An acceptor in a spherical valence band under uniaxial strain

The Luttinger parameters are γ₁ = 1 and γ₂ = γ₃ = 0.4. With spin-3/2 matrices J, in effective atomic units, H = p² − 0.4(p·J)² + 0.25J_z² − 1/r. Enclose E, the lowest level with F_z = L_z + J_z = 5/2 and odd parity, in the 3D continuum.

Bounds are rounded outwards (lower ones down, upper ones up). Gaps and percentages come from the printed numbers.

The bands' inverse masses are 0.2 and 1.8. At p = 0 the states J_z = 3/2, 1/2, −1/2, −3/2 have energies 0.5625, 0.0625, 0.0625 and 0.5625, so the lowest edge is E₀ = 0.0625. The kinetic energy is ½p·Gp for a 12×12 matrix G, whose symmetric choice has eigenvalues −0.6 (×4), 1.4 (×6) and 3 (×2). The momenta commute, so 0.8iε_abc J_c can be added to G_ab for free, which makes them 0.2 (×10) and 5 (×2).

The kinetic energy is at least 0.1p², and the sector's lowest Coulomb level has n = 2, so E ≥ −1/(2·0.2·2²) + 0.0625 ≥ −0.5625. From above, the trial function r e^(−λr) with nℓ, m, spin = 2p, 1, 3/2 has ⟨H⟩ = 0.58λ² − 0.5λ + 0.5625, and λ = 0.43 gives E ≤ 0.4548.

To prove E ≥ ε, show that H − ε has no negative eigenvalue. For a share t of the kinetic energy, write H − ε = [t(p² + λ²)/2 − 1/r] + W. The bracket is diagonal in the Sturmians, which are Coulomb functions with the common exponent λ and ⟨1/r⟩ = 1. Its entries are tλn − 1, with n = radial nodes + ℓ + 1, so only the first few are negative. W is a sum of squares ‖Xψ‖². Projecting each Xψ on a few Sturmians can only lower it, and leaves a finite matrix (Bazley–Fox).

Take t = 0.19, λ = 1.95 and ε = −0.2988, so that W = ½p·(G − 0.19)p + diag(0.5000625, 0.0000625, 0.0000625, 0.5000625). Drop the last term, which is positive. Let c₁ to c₆ be ψ's coefficients on (nℓ, m, spin) = (2p, 1, 3/2), (3p, 1, 3/2), (4p, 1, 3/2), (4f, 3, −1/2), (4f, 2, 1/2), (4f, 1, 3/2). The bracket is nonnegative on all others, and on these it gives
  −0.259c₁² + 0.1115c₂² + 0.482c₃² + 0.482c₄² + 0.482c₅² + 0.482c₆².
Projected on n ≤ 3, the term in p·(G − t)p adds
  1.577(c₁ + 0.002060c₂ − 0.3149c₃ + (45√3/91)c₄ − (45√2/91)c₅ + (9√15/91)c₆)²
  + 0.009743(c₂ + (√10/5)c₃ − (16√3/97)c₄ + (16√2/97)c₅ − 0.1278c₆)²
  + 0.004875(c₃)²
  + 0.02669(c₄ − 0.3690c₅ + 0.2021c₆)²
  + 0.01903(c₅ − 0.1268c₆)²
  + 0.01564(c₆)².
The sum has the diagonal 1.32, 0.121, 0.647, 1.67, 1.28, 0.731. Eliminating c₆ down to c₁ gives the pivots 0.731, 1.03, 0.881, 0.520, 0.121, 0.030. With no negative pivots, E ≥ −0.2988.

Now every square is projected on n ≤ N + 1 and ℓ ≤ max ℓ + 1. The upper bound is Rayleigh–Ritz's on n ≤ N, with its own λ, and both are checked in interval arithmetic.
N | max ℓ | functions | λ | t | lower | upper | gap/binding | seconds, given λ
2 | 1 | 1 | 1.5 | 0.197 | −0.16 | 0.46 | 5.6 | 0.05
3 | 2 | 2 | 1.3 | 0.193 | −0.105 | 0.46 | 5.1 | 0.04
4 | 3 | 6 | 1.2 | 0.19 | −0.075 | −0.022 | 0.48 | 0.04
6 | 5 | 18 | 1.5 | 0.104 | −0.0548 | −0.0456 | 0.083 | 0.05
8 | 6 | 34 | 2 | 0.055 | −0.04898 | −0.04723 | 0.016 | 0.04
11 | 7 | 74 | 2 | 0.055 | −0.04824 | −0.048020 | 0.0020 | 0.07
15 | 8 | 122 | 2 | 0.055 | −0.048127 | −0.048074 | 4.8e-4 | 0.08
21 | 9 | 242 | 2.5 | 0.035 | −0.0481038 | −0.0481005 | 3.0e-5 | 0.2
29 | 11 | 442 | 3 | 0.024 | −0.04810185 | −0.04810155 | 2.7e-6 | 0.4
37 | 13 | 698 | 3 | 0.024 | −0.048101663 | −0.048101609 | 4.9e-7 | 1
The binding energy obeys 0.110601609 ≤ E₀ − E ≤ 0.110601663, and relative gaps use its lower end. The earlier lower bounds fall short of the best upper one by 465% (heaviest mass) and 227% (the worked projection).

Keeping only the lowest angular momenta, at N = 21 and the same λ, with t searched afresh:
max ℓ | its weight in ψ at N = 37 (uncertified) | lower | upper
1 | 0.2852 | −0.19 | 0.46
3 | 0.6872 | −0.094 | −0.033
5 | 0.0266 | −0.063 | −0.0475
7 | 9.2e-4 | −0.0481078 | −0.048083

The best Ritz function's moments (uncertified), with the first trial's in brackets, are ⟨1/r⟩ ≈ 0.509 (0.215), ⟨r⟩ ≈ 2.75 (5.81), ⟨p²⟩ ≈ 2.48 (0.185), ⟨J_z⟩ ≈ 0.203 (1.50) and ⟨J_z²⟩ ≈ 0.825 (2.25).

Other levels, bounded the same way:
sector | level | lower | upper | level − E ≥ | ≤
F_z = 3/2, even | 1 | −0.86346 | −0.86324 | −0.81536 | −0.81513
F_z = 1/2, even | 1 | −1.11980 | −1.11955 | −1.07170 | −1.07144
F_z = 3/2, odd | 1 | −0.29925 | −0.29922 | −0.25115 | −0.25111

Varying the coefficient of J_z²:
coefficient of J_z² | E₀ | binding at least | at most
0 | 0 | 0.32864 | 0.32866
0.125 | 0.03125 | 0.20128 | 0.20131
0.25 | 0.0625 | 0.11060 | 0.11061
0.5 | 0.125 | 0.05148 | 0.05149
1 | 0.25 | 0.04708 | 0.04709